Which importance score picks the best cubic operators

Example 1: CN at 1.70 Å (doublet), in aug-cc-pVDZ

CN, with its nuclei 1.70 Å apart along z. We keep 9 electrons in 44 localized ROHF/aug-cc-pVDZ orbitals of the doublet, and freeze 4 core electrons. Filled in Hartree–Fock: 1 = s(C), 2 = πx(C–N), 3 = πy(C–N), 4 = s(N). Half filled: 5 = σ(C–N). Empty: 6 = πx*(C–N), 7 = πy*(C–N), 8 = σ*(C–N). Outer (empty, and beyond the valence shells): 9–26 = s, s′, px, py, pz, px′, py′, pz′, dxy, dyz, dz², dxz, dx²−y², dxy′, dyz′, dz²′, dxz′, dx²−y²′ on C; 27–44 = s, s′, px, py, pz, px′, py′, pz′, dxy, dyz, dz², dxz, dx²−y², dxy′, dyz′, dz²′, dxz′, dx²−y²′ on N.

H is the Hamiltonian in these orbitals, defined by its integrals rounded to doubles, and E₀ is its lowest doublet energy, in this finite basis and not the continuum. Energies are in millihartree, measured from the Hartree–Fock energy, rounded to −91.94686 hartree. Hartree–Fock means the solution that our iterations reach, which need not be the lowest. Bounds are proved, rounding errors included, and other numbers are only computed. The bounds are rounded outwards, and the windows between them come from the printed numbers. A solve can stop short of its optimum, usually by under 0.1 millihartree, so two solves of the same program can differ slightly.

A lower bound L comes from a semidefinite program that writes H − L as a sum of squares, plus terms that vanish at this electron number and spin. The P, Q and G conditions supply the squares O†O in which O is a sum of terms a_p a_q (P), of terms a†_p a†_q (Q), or of terms a†_p a_q and a constant (G). The T2′ condition supplies (C + u)†(C + u) + (C + v)(C + v)†, whose three-body parts cancel. Here C is a sum of cubic terms a†_p a_q a_r, and u and v are sums of single annihilators. We take the state with S_z = S, and use the terms of T2′ that change S_z by ½. The dual program minimizes the energy over one- and two-electron density matrices that give the vanishing terms a zero mean and no allowed square a negative one. No real state need have these relaxed density matrices. A square's mean is a quadratic form in its coefficients, so each condition says that this form's matrix has no negative eigenvalue. To write it, we normal-order the terms with respect to Hartree–Fock, and count distinct products of spin-orbital operators as orthonormal.

An upper bound comes from a trial state, for which we try two or more choices of orbitals and starting point, suggested by a rough solve with T2′, and keep the most promising. Apart from the bound, we compute the state's second-order perturbation correction, from a random sample of its terms if there are too many to sum.

A selected-CI trial state of about 500,000 determinants in natural orbitals gives E₀ ≤ −413.9, and second-order perturbation theory would lower its energy by 3.4. P, Q and G give E₀ ≥ −514.3, so the window between the bounds is 100.4 wide.

The whole T2′ matrix has rows for 44³ = 85184 index triples pqr. It gives E₀ ≥ −426.4, a window of 12.5. We now start from no triples, and add them in batches. In each round every score below proposes the remaining triples that it ranks highest, we solve with each proposal, and we keep the one that gains most. The batches' sizes are drawn at random, first as 2% to 4% of all triples and then as 45% to 90% of those that we have, and rounded to one figure. We stop once we have 97% of the whole matrix's gain, or when the next batch, before rounding, would take us past 70% of its triples. The triples pqr and prq go together, with the larger of their scores. We work out the scores with energies in hartree, and add 10⁻⁷ d_p d_q d_r to break ties. Here d_p is how far the trial state's occupation of p lies from Hartree–Fock's, plus 1 if p is half filled, and Γ_ps,qr = Σ_στ ⟨a†_pσ a†_sτ a_rτ a_qσ⟩ is the two-electron density matrix.
- least change: the least of d_p, d_q and d_r.
- median change: the median of d_p, d_q and d_r.
- occupied annihilators: how many of q and r are occupied in Hartree–Fock.
- exchange: the exchange integral (pq|qp) times d_r.
- relaxed Γ: the sum of Γ_ps,qr² over s in the present relaxed density matrices, for p and s different from q and r.
- weighted eigenvectors: the triple's diagonal element in the whole T2′ matrix at the present relaxed density matrices, times its squared coefficient in the ten lowest eigenvectors, each weighted by the size of its eigenvalue, and averaged over pqr and prq.
- random: a random number.

In order of the orbitals, d = 0.071, 0.252, 1.064, 0.041, 1.886, 0.241, 0.104, 0.093, 0.009, 0.001, 0.005, 0.002, 0.005, 0.000, 0.000, 0.001, 0.004, 0.005, 0.004, 0.006, 0.004, 0.000, 0.001, 0.000, 0.001, 0.000, 0.009, 0.002, 0.008, 0.006, 0.006, 0.001, 0.000, 0.001, 0.005, 0.005, 0.005, 0.005, 0.005, 0.000, 0.000, 0.000, 0.001, 0.000.

Before trying a change, we find the lowest and the fifth-lowest eigenvalue of the enlarged T2′ matrix at the present relaxed density matrices, in thousandths. A negative eigenvalue is a violation, and any above −0.05 is shown as 0. For each proposal we also give its two highest triples, and its commonest patterns. A pattern such as e†ff says that p is an empty valence orbital and q and r are filled, and h is half filled, and o is outer.

Round 1, with a batch of at most 3000 triples.
score | highest triples | patterns | lowest eigenvalue | fifth
least change | (5,5,5) (3,5,5) | o†fo 10% | −69.8 | −58.7
median change | (5,5,5) (3,5,5) | f†fo 9.6% | −53.2 | −44.4
occupied annihilators | (5,5,5) (3,5,5) | o†ff 19%, f†fo 13% | −61.7 | −50.5
exchange | (4,5,4) (39,39,5) | o†ho 25%, o†fo 23% | −61.0 | −47.7
relaxed Γ | (7,3,3) (6,2,2) | f†oo 24%, o†ff 14%, f†eo 11% | −45.2 | −31.6
weighted eigenvectors | (6,2,2) (7,3,3) | f†oo 22%, f†eo 12% | −74.5 | −63.4
random | (25,42,8) (9,38,29) | o†oo 56%, o†fo 13% | 0 | 0
Gains (here and below, from the unrounded bounds), largest first: occupied annihilators 49.7, weighted eigenvectors 43.4, relaxed Γ 33.0, least change 23.9, exchange 21.4, median change 14.7, random 0.00.
The best proposal makes 3000 triples and gives E₀ ≥ −464.6, a window of 50.7.

Round 2, with a batch of at most 2000 triples.
score | highest triples | patterns | lowest eigenvalue | fifth
least change | (5,6,6) (3,6,6) | o†fo 17%, o†eo 14%, o†oo 11% | −15.0 | −4.0
median change | (2,24,3) (3,24,2) | e†eo 24%, f†eo 20%, o†ee 12% | −16.9 | −3.7
occupied annihilators | (10,7,3) (7,19,2) | o†ho 29%, o†fo 18%, f†fo 14% | −3.1 | −2.4
exchange | (39,39,5) (35,35,5) | o†ho 41%, o†fo 38%, o†eo 11% | −6.3 | −3.6
relaxed Γ | (3,7,7) (2,6,6) | f†oo 36%, f†eo 22%, h†oo 11% | −24.5 | −5.9
weighted eigenvectors | (1,7,7) (1,6,6) | f†oo 28%, e†oo 18%, f†eo 16% | −26.5 | −6.9
random | (35,38,33) (43,34,14) | o†oo 56%, o†fo 14% | −1.1 | −0.7
Gains, largest first: weighted eigenvectors 19.8, relaxed Γ 18.3, least change 12.8, median change 10.1, exchange 9.7, occupied annihilators 9.2, random 1.8.
The best proposal makes 5000 triples and gives E₀ ≥ −444.8, a window of 30.9.

Round 3, with a batch of at most 4000 triples.
score | highest triples | patterns | lowest eigenvalue | fifth
least change | (5,7,6) (3,8,6) | o†oo 25%, o†fo 22%, o†eo 16% | −2.1 | −1.8
median change | (2,24,3) (3,24,2) | f†fo 17%, e†fo 15%, o†fe 14% | −1.3 | −1.1
occupied annihilators | (10,7,3) (7,19,2) | o†fo 33%, o†ho 28%, f†fo 12% | −2.3 | −1.8
exchange | (39,39,5) (35,35,5) | o†fo 40%, o†ho 38%, o†eo 12% | −2.3 | −2.1
relaxed Γ | (1,27,7) (1,27,6) | f†oo 43%, h†oo 11% | −2.1 | −1.2
weighted eigenvectors | (29,6,6) (27,29,2) | f†oo 18%, o†fo 15%, e†oo 12% | −3.3 | −2.8
random | (38,42,22) (9,32,25) | o†oo 57%, o†fo 15%, o†eo 10% | −0.8 | −0.6
Gains, largest first: weighted eigenvectors 10.3, exchange 8.0, occupied annihilators 7.9, median change 6.7, least change 6.6, relaxed Γ 6.4, random 1.7.
The best proposal makes 8999 triples and gives E₀ ≥ −434.5, a window of 20.6.

Round 4, with a batch of at most 7000 triples.
score | highest triples | patterns | lowest eigenvalue | fifth
least change | (3,8,6) (2,8,7) | o†oo 40%, o†fo 19%, o†eo 14% | −0.7 | −0.5
median change | (2,24,3) (3,24,2) | o†fo 20%, o†eo 16%, o†oo 13% | −0.8 | −0.5
occupied annihilators | (7,19,2) (19,7,2) | o†fo 54%, o†ho 28% | −0.8 | −0.6
exchange | (41,41,5) (43,43,5) | o†fo 37%, o†ho 29%, o†eo 18% | −0.8 | −0.6
relaxed Γ | (1,31,12) (1,31,11) | f†oo 29%, o†fo 17%, e†oo 12% | −0.6 | −0.5
weighted eigenvectors | (2,35,6) (3,35,7) | o†fo 23%, o†oo 19%, o†eo 15% | −1.0 | −0.9
random | (42,32,16) (40,31,3) | o†oo 61%, o†fo 13% | −0.2 | −0.2
Gains, largest first: weighted eigenvectors 4.9, exchange 4.3, occupied annihilators 3.9, relaxed Γ 3.8, median change 3.4, least change 2.9, random 1.2.
The best proposal makes 15998 triples and gives E₀ ≥ −429.6, a window of 15.7.

Round 5, with a batch of at most 9000 triples.
score | highest triples | patterns | lowest eigenvalue | fifth
least change | (1,7,6) (6,27,7) | o†oo 54%, o†fo 14%, o†eo 12% | −0.4 | −0.1
median change | (2,24,3) (3,24,2) | o†oo 29%, o†fo 20%, o†eo 17% | −0.4 | −0.1
occupied annihilators | (7,32,5) (32,7,5) | o†fo 70%, o†ho 23% | −0.4 | −0.2
exchange | (41,41,5) (43,43,5) | o†fo 37%, o†eo 25%, o†ho 22% | −0.4 | −0.2
relaxed Γ | (5,19,12) (5,19,11) | o†fo 23%, f†oo 18%, o†oo 17% | −0.4 | −0.2
weighted eigenvectors | (1,24,1) (11,19,6) | o†fo 28%, o†oo 27%, o†eo 21% | −0.5 | −0.3
random | (17,14,4) (1,41,35) | o†oo 64%, o†fo 12% | −0.3 | −0.1
Gains, largest first: weighted eigenvectors 1.8, exchange 1.7, relaxed Γ 1.5, median change 1.2, occupied annihilators 1.2, least change 1.1, random 0.59.
The best proposal makes 24997 triples and gives E₀ ≥ −427.8, a window of 13.9.

So 29% of the triples gain 86.5 of the possible 87.9, or 98%.

Example 2: GaP at 3.40 Å (triplet), in cc-pVDZ

The definitions and methods carry over from above, with every symbol now referring to this example.

GaP, with its nuclei 3.40 Å apart along z. We keep 8 electrons in 26 localized ROHF/cc-pVDZ orbitals of the triplet, and freeze 38 core electrons. Filled in Hartree–Fock: 1 = s(Ga), 2 = s(P), 3 = px(P). Half filled: 4 = σ(Ga–P), 5 = py(P). Empty: 6 = px(Ga), 7 = py(Ga), 8 = σ*(Ga–P). Outer (empty, and beyond the valence shells): 9–17 = s, px, py, pz, dxy, dyz, dz², dxz, dx²−y² on Ga; 18–26 = s, px, py, pz, dxy, dyz, dz², dxz, dx²−y² on P.

H is the Hamiltonian in these orbitals, defined by its integrals rounded to doubles, and E₀ is its lowest triplet energy, in this finite basis and not the continuum. Energies are in millihartree, measured from the Hartree–Fock energy, rounded to −2263.84926 hartree.

A selected-CI trial state of about 500,000 determinants in localized orbitals gives E₀ ≤ −202.6, and second-order perturbation theory would lower its energy by 0.15. P, Q and G give E₀ ≥ −242.2, so the window between the bounds is 39.6 wide.

The whole T2′ matrix has rows for 26³ = 17576 index triples pqr. It gives E₀ ≥ −204.6, a window of 2.0. We now start from no triples, and add them in batches.
- occupied indices: how many of p, q and r are occupied in Hartree–Fock.
- integrals: the sum of (pq|sr)² over s ≠ r.
- amplitudes: the sum over s of the squared first-order amplitude (pq|sr)/(|f_p − f_q| + |f_s − f_r|), with f the diagonal of the spin-averaged Fock matrix, when q and r are occupied and p and s empty or the reverse.
- discrepancy: the sum over s of the squared difference between the present relaxed Γ_ps,qr and the trial state's.
- eigenvectors: the squared coefficient of the triple in the ten lowest eigenvectors of the whole T2′ matrix at the present relaxed density matrices, each weighted by the size of its eigenvalue, and averaged over pqr and prq.

In order of the orbitals, d = 0.097, 0.054, 1.046, 1.734, 1.013, 0.068, 0.038, 0.240, 0.006, 0.005, 0.003, 0.005, 0.000, 0.006, 0.009, 0.007, 0.000, 0.007, 0.009, 0.007, 0.006, 0.011, 0.012, 0.013, 0.012, 0.012.

Round 1, with a batch of at most 400 triples.
score | highest triples | patterns | lowest eigenvalue | fifth
occupied indices | (4,4,4) (3,4,4) | h†ho 16% | −12.1 | −6.8
integrals | (24,24,8) (2,8,2) | o†oo 14%, o†ho 13%, o†eo 12% | −17.6 | −7.9
amplitudes | (8,4,4) (4,8,8) | o†fh 16%, f†oo 15%, h†oo 15% | −13.7 | −1.5
discrepancy | (2,4,2) (1,4,1) | f†fe 7.0%, o†fh 7.0% | −37.2 | −26.1
eigenvectors | (1,1,1) (8,4,4) | f†fe 6.0% | −51.2 | −36.8
weighted eigenvectors | (1,7,7) (8,4,4) | h†oo 8.8% | −54.8 | −36.3
random | (22,16,15) (7,25,17) | o†oo 34%, o†fo 12% | 0 | 0
Gains (here and below, from the unrounded bounds), largest first: weighted eigenvectors 11.9, eigenvectors 10.4, discrepancy 4.4, integrals 4.2, occupied indices 1.8, amplitudes 1.1, random 0.00.
The best proposal makes 400 triples and gives E₀ ≥ −230.3, a window of 27.7.

Round 2, with a batch of at most 200 triples.
score | highest triples | patterns | lowest eigenvalue | fifth
occupied indices | (4,4,3) (4,5,4) | h†ho 14%, f†fh 12% | −7.8 | −3.2
integrals | (24,24,8) (23,23,8) | o†oo 22%, o†ho 20%, o†eo 20% | −4.4 | −2.1
amplitudes | (7,1,1) (6,1,1) | o†fh 25%, o†ff 14%, f†oo 12% | −4.3 | −2.7
discrepancy | (2,7,2) (1,7,1) | o†fh 15%, o†ff 12% | −6.8 | −1.8
eigenvectors | (1,3,3) (2,5,5) | e†eo 17%, e†ho 12% | −11.8 | −5.6
weighted eigenvectors | (1,3,3) (3,25,3) | f†fo 14% | −12.5 | −7.4
random | (1,16,14) (11,15,11) | o†oo 36%, o†eo 14%, o†fo 12% | −0.7 | −0.2
Gains, largest first: weighted eigenvectors 3.6, eigenvectors 2.4, amplitudes 2.2, integrals 1.7, discrepancy 1.1, occupied indices 0.66, random 0.15.
The best proposal makes 599 triples and gives E₀ ≥ −226.7, a window of 24.1.

Round 3, with a batch of at most 400 triples.
score | highest triples | patterns | lowest eigenvalue | fifth
occupied indices | (5,4,4) (3,5,4) | h†ho 23%, f†ho 12%, h†fo 12% | −2.6 | −1.5
integrals | (24,24,8) (23,23,8) | o†oo 22%, o†eo 19%, o†ho 14% | −3.4 | −2.2
amplitudes | (6,3,3) (26,5,5) | o†fh 20%, f†eo 18%, h†eo 14% | −4.4 | −3.2
discrepancy | (2,7,2) (1,7,1) | o†fh 20%, o†ff 14%, f†eo 10% | −4.5 | −3.2
eigenvectors | (22,22,8) (26,26,8) | e†fo 12%, e†ho 10%, o†fo 10% | −6.7 | −4.2
weighted eigenvectors | (2,10,3) (8,25,6) | f†oo 12%, f†eo 11% | −8.5 | −5.5
random | (13,24,6) (10,17,7) | o†oo 35%, o†fo 14%, o†eo 10% | −1.1 | −0.6
Gains, largest first: weighted eigenvectors 5.4, amplitudes 4.5, eigenvectors 4.3, discrepancy 3.8, integrals 2.6, occupied indices 1.4, random 0.60.
The best proposal makes 998 triples and gives E₀ ≥ −221.3, a window of 18.7.

Round 4, with a batch of at most 500 triples.
score | highest triples | patterns | lowest eigenvalue | fifth
occupied indices | (3,5,4) (4,5,3) | h†ho 17%, f†ho 14%, h†fo 14% | −1.3 | −0.8
integrals | (24,24,8) (23,23,8) | o†oo 26%, o†eo 16%, o†ho 15% | −2.6 | −1.7
amplitudes | (20,5,5) (7,5,5) | o†fh 18%, h†oo 16%, f†eo 14% | −2.1 | −1.6
discrepancy | (1,7,1) (2,6,2) | o†fh 20%, f†oo 18%, o†ff 17% | −2.3 | −1.9
eigenvectors | (26,22,5) (22,26,3) | o†fo 14%, o†ho 13%, e†fo 12% | −3.7 | −2.9
weighted eigenvectors | (3,22,3) (5,3,2) | f†eo 8.0%, o†fh 8.0% | −3.6 | −3.0
random | (25,23,8) (14,16,8) | o†oo 35%, o†fo 13%, o†eo 11% | −1.0 | −0.4
Gains, largest first: eigenvectors 4.0, weighted eigenvectors 4.0, discrepancy 3.0, amplitudes 2.7, integrals 2.5, occupied indices 0.86, random 0.61.
The best proposal makes 1498 triples and gives E₀ ≥ −217.2, a window of 14.6.

Round 5, with a batch of at most 800 triples.
score | highest triples | patterns | lowest eigenvalue | fifth
occupied indices | (3,5,4) (4,5,3) | h†fo 19%, f†ho 17%, o†fh 17% | −2.5 | −1.3
integrals | (21,21,8) (2,21,2) | o†oo 27%, o†eo 14%, o†fo 12% | −2.0 | −1.7
amplitudes | (20,5,5) (5,7,7) | h†oo 24%, f†oo 18%, o†fh 16% | −2.5 | −2.1
discrepancy | (1,7,1) (26,2,2) | f†oo 22%, o†fh 15%, o†ff 13% | −2.9 | −2.3
eigenvectors | (20,5,5) (19,19,4) | o†ho 15%, o†fo 14%, o†oo 13% | −2.7 | −1.9
weighted eigenvectors | (22,3,2) (23,4,2) | f†oo 14%, h†oo 10% | −3.8 | −2.9
random | (4,22,18) (15,25,11) | o†oo 32%, o†eo 13%, o†fo 12% | −0.7 | −0.6
Gains, largest first: discrepancy 5.3, amplitudes 4.3, weighted eigenvectors 4.3, integrals 3.7, eigenvectors 3.0, occupied indices 2.9, random 0.83.
The best proposal makes 2297 triples and gives E₀ ≥ −211.9, a window of 9.3.

Round 6, with a batch of at most 1000 triples.
score | highest triples | patterns | lowest eigenvalue | fifth
occupied indices | (3,5,4) (4,5,3) | f†fo 21%, h†fo 17%, f†ho 16% | −2.4 | −0.7
integrals | (21,21,8) (2,21,2) | o†oo 31%, o†eo 17%, o†fo 14% | −1.8 | −1.2
amplitudes | (5,22,22) (24,5,5) | f†oo 38%, h†oo 30%, f†eo 11% | −1.4 | −0.5
discrepancy | (3,22,11) (21,4,3) | o†fe 16%, e†oo 13% | −2.5 | −1.7
eigenvectors | (19,19,4) (25,23,3) | o†ho 17%, o†fo 16%, o†eo 16% | −2.8 | −2.0
weighted eigenvectors | (21,4,3) (5,8,8) | e†oo 13% | −3.0 | −2.2
random | (21,26,12) (23,20,5) | o†oo 38%, o†fo 12%, o†eo 11% | −0.5 | −0.3
Gains, largest first: weighted eigenvectors 3.4, discrepancy 3.1, eigenvectors 3.1, integrals 2.9, occupied indices 1.8, amplitudes 1.1, random 0.67.
The best proposal makes 3296 triples and gives E₀ ≥ −208.5, a window of 5.9.

Round 7, with a batch of at most 2000 triples.
score | highest triples | patterns | lowest eigenvalue | fifth
occupied indices | (1,5,3) (3,5,1) | o†ho 25% | −1.3 | −0.7
integrals | (21,21,8) (2,21,2) | o†oo 37%, o†eo 16%, o†fo 15% | −1.2 | −0.9
amplitudes | (24,5,5) (18,5,5) | f†oo 23%, h†oo 16% | −1.1 | −0.5
discrepancy | (26,4,2) (4,17,17) | o†fo 16%, f†oo 11% | −1.6 | −1.2
eigenvectors | (18,19,6) (18,5,5) | o†oo 28%, o†fo 22%, o†eo 19% | −2.0 | −1.5
weighted eigenvectors | (18,3,3) (18,5,5) | o†oo 16%, o†fo 14%, o†ho 12% | −2.1 | −1.6
random | (25,11,6) (8,11,7) | o†oo 39%, o†fo 14%, o†eo 12% | −0.5 | −0.4
Gains, largest first: weighted eigenvectors 2.5, integrals 2.4, discrepancy 2.3, eigenvectors 2.3, occupied indices 1.4, amplitudes 1.1, random 0.79.
The best proposal makes 5296 triples and gives E₀ ≥ −206.0, a window of 3.4.

Round 8, with a batch of at most 4000 triples.
score | highest triples | patterns | lowest eigenvalue | fifth
occupied indices | (2,5,1) (1,2,2) | o†fo 33%, o†ho 23%, f†oo 12% | −0.7 | −0.4
integrals | (2,20,2) (24,24,21) | o†oo 39%, o†eo 18%, o†fo 13% | −0.6 | −0.4
amplitudes | (5,6,6) (5,19,19) | o†ho 20%, o†fo 16%, f†oo 12% | −0.6 | −0.4
discrepancy | (17,5,4) (4,17,14) | o†fo 21%, o†oo 20%, o†ho 12% | −0.7 | −0.5
eigenvectors | (13,8,6) (14,14,7) | o†oo 34%, o†fo 24%, o†eo 19% | −0.8 | −0.5
weighted eigenvectors | (13,8,6) (7,12,1) | o†oo 23%, o†fo 19%, o†eo 15% | −0.8 | −0.6
random | (14,9,2) (13,17,1) | o†oo 45%, o†eo 14%, o†fo 13% | −0.3 | −0.2
Gains, largest first: integrals 1.1, discrepancy 1.0, weighted eigenvectors 0.94, eigenvectors 0.92, amplitudes 0.72, occupied indices 0.68, random 0.45.
The best proposal makes 9296 triples and gives E₀ ≥ −204.9, a window of 2.3.

So 53% of the triples gain 37.3 of the possible 37.6, or 99%.